The π population of O3 in picolinic acid from energy bounds alone

Picolinic acid, C₆H₅NO₂, has the SMILES OC(=O)c1ccccn1, whose order numbers its heavy atoms. It is held planar, with these (y, z) in Å: O1 (1.19, 2.69), C2 (−0.02, 2.09), O3 (−1.07, 2.71), C4 (0.05, 0.59), C5 (−1.16, −0.12), C6 (−1.10, −1.51), C7 (0.15, −2.13), C8 (1.29, −1.33), N9 (1.26, 0.01), H on O1 (1.00, 3.65). The other hydrogens lie on the outer bisectors, with C–H = 1.09 Å. Ĥ is the Coulomb Hamiltonian of 10 π electrons (54 more are frozen) in 8 orbitals: π₁² π₂² π₃² π₄² π₅² of Hartree–Fock (RHF) in 6-31G, and the lowest 3 of the 4 virtual π combinations closest to the STO-3G space. Its rounded integrals define a finite-basis problem, not the continuum one. Energies are in mEh, with totals counted from E(RHF) = −434.110 Eh. The Fock levels are π₁ −643 (40% on O1), π₂ −557 (22% on N9), π₃ −484 (48% on O3), π₄ −399 (37% on C6), π₅ −369, π₆ 133 (20% on C2), π₇ 190 (31% on C8) and π₈ 277 (36% on C2). Percentages are uncertified weights of orbitals on atoms and, below, of vectors in excitations i → a of the RHF determinant (only the largest are listed).

ψ is the lowest of 1176 ¹A′ states (in Cs), and A is the π population of O3, the number of electrons in its atomic orbital. Operators are projected on these states. Atomic orbitals are the valence STO-3G functions, projected on all valence π orbitals, inactive ones included, and Löwdin-orthogonalized. Enclose ⟨A⟩ in ψ from the concavity of the lowest energy of Ĥ + λA, using a sharp floor under the second level and these trial states, found anew at each λ in fixed orbitals: configuration interaction truncated by excitation rank. Bounds are rounded outwards. Widths are taken from the printed bounds; other table entries, intermediate steps and diagnostics use unrounded values.

As exceptions, the worked example's bounds on ⟨A⟩, its δ, each λ* and ratios quoted in the text come from the printed numbers. The Ritz bound U is rounded up, and Temple's L down.

Shell by shell, RHF gives 2×0.1766 (π₁) + 2×0.0075 (π₂) + 2×0.4793 (π₃) + 2×0.0068 (π₄) + 2×0.0500 (π₅) ≈ 1.440. A's spectrum lies between A₋ = 0 and A₊ = 1.98. With ψ as a trial state, the lowest ¹A′ level of Ĥ + λ(A − 1.44) obeys E₀(λ) ≤ E₀(0) + λ(⟨A⟩ − 1.44). So ⟨A⟩ is enclosed by a Ritz bound U ≥ E₀(0) and Temple's L = E − σ²/(β − E) ≤ E₀(±λ), where E and σ are a trial state's mean energy and spread. β is the second level (at λ = 0, 32% π₅ → π₆) rounded down, and is proved by an untimed Cholesky factorization after lifting the lowest state. λ is in mEh.

CISDT (466 functions) has U = −66.0. At λ = 200, L = −104.68 − 75.520²/(164 + 104.68) ≈ −126.0, so ⟨A⟩ ≥ 1.44 + (−126.0 + 66.0)/200 ≈ 1.14. At λ = −200, L = −78.17 − 56.566²/(183 + 78.17) ≈ −90.5, so ⟨A⟩ ≤ 1.44 + (−66.0 + 90.5)/200 ≈ 1.57.
λ | E | σ | β | L | ⟨A⟩
−1000 | −384.5 | 91.2 | −146 | −419.4 | ≤ 1.80
−500 | −165.3 | 55.0 | 85 | −177.4 | ≤ 1.67
−200 | −78.2 | 56.6 | 183 | −90.5 | ≤ 1.57
−100 | −66.1 | 64.0 | 199 | −81.6 | ≤ 1.60
−50 | −64.5 | 67.9 | 202 | −81.8 | ≤ 1.76
0 | −66.1 | 71.3 | 201 | −85.2 | –
50 | −71.0 | 74.0 | 197 | −91.5 | ≥ 0.93
100 | −79.1 | 75.7 | 189 | −100.5 | ≥ 1.09
200 | −104.7 | 75.5 | 164 | −126.0 | ≥ 1.14
500 | −249.5 | 53.4 | 20 | −260.1 | ≥ 1.05
1000 | −721.6 | 109 | −483 | −771.2 | ≥ 0.73

Summed over excited states, the uncertified curvature −E₀″(0) is χ = 2×0.263²/379 (43% π₃ → π₆) + 2×0.153²/409 (42% π₅ → π₇) + 2×0.191²/454 (12% π₅ → π₈) + 2×0.287²/536 (43% π₁ → π₆) + … ≈ 0.00129. If the uncertainty δ = U − L(0) = 19.2 and χ stayed constant, ±λ would give a width of 2δ/λ + χλ, which is least, 0.45, at λ* = √(38.4/0.00129) ≈ 170. Of the actual 0.43, rounding aside, about 59% comes from curvature, 33% from the errors of L and the rest from the error of U.

For each trial space, trying round λ in a range set by λ*, the excitation gap and A's spread, and with the width in units of 0.0711, the distance from RHF's 1.4404 to the uncertified true 1.3693:
trial | dimension | ms each | δ | λ* | best λ tried | lower | upper | width
RHF | 1 | <0.1 | 300 | 680 | ±200 | A₋ | A₊ | 28
CISD | 136 | 0.9 | 24 | 190 | ±200 | 1.05 | 1.65 | 8.4
CISDT | 466 | 11 | 19 | 170 | ±200 | 1.14 | 1.57 | 6.0
CISDTQ | 901 | 67 | 0.65 | 32 | 50, −20 | 1.321 | 1.414 | 1.3
CISDTQ5 | 1126 | 120 | 0.32 | 22 | ±20 | 1.339 | 1.398 | 0.83

From CISDT to CISDTQ5, δ shrinks 59-fold and the width 7.3-fold. The RHF value, 1.4404, is first excluded by CISDTQ, and CISDTQ5 proves that correlation in this space lowers ⟨A⟩ by 0.042 to 0.102. Of the uncertified shift, −0.0711, changes of occupation (chiefly π₄ −0.056, π₅ −0.056, π₆ +0.071, π₇ +0.059 and π₈ +0.042) supply −0.0073. The other −0.0638 is off-diagonal, A_pq times the density matrix, with its largest terms from π₃–π₆ (2×0.250×(−0.0310) ≈ −0.015), π₃–π₈ (2×0.254×(−0.0254) ≈ −0.013) and π₁–π₃ (2×0.291×(−0.0199) ≈ −0.012).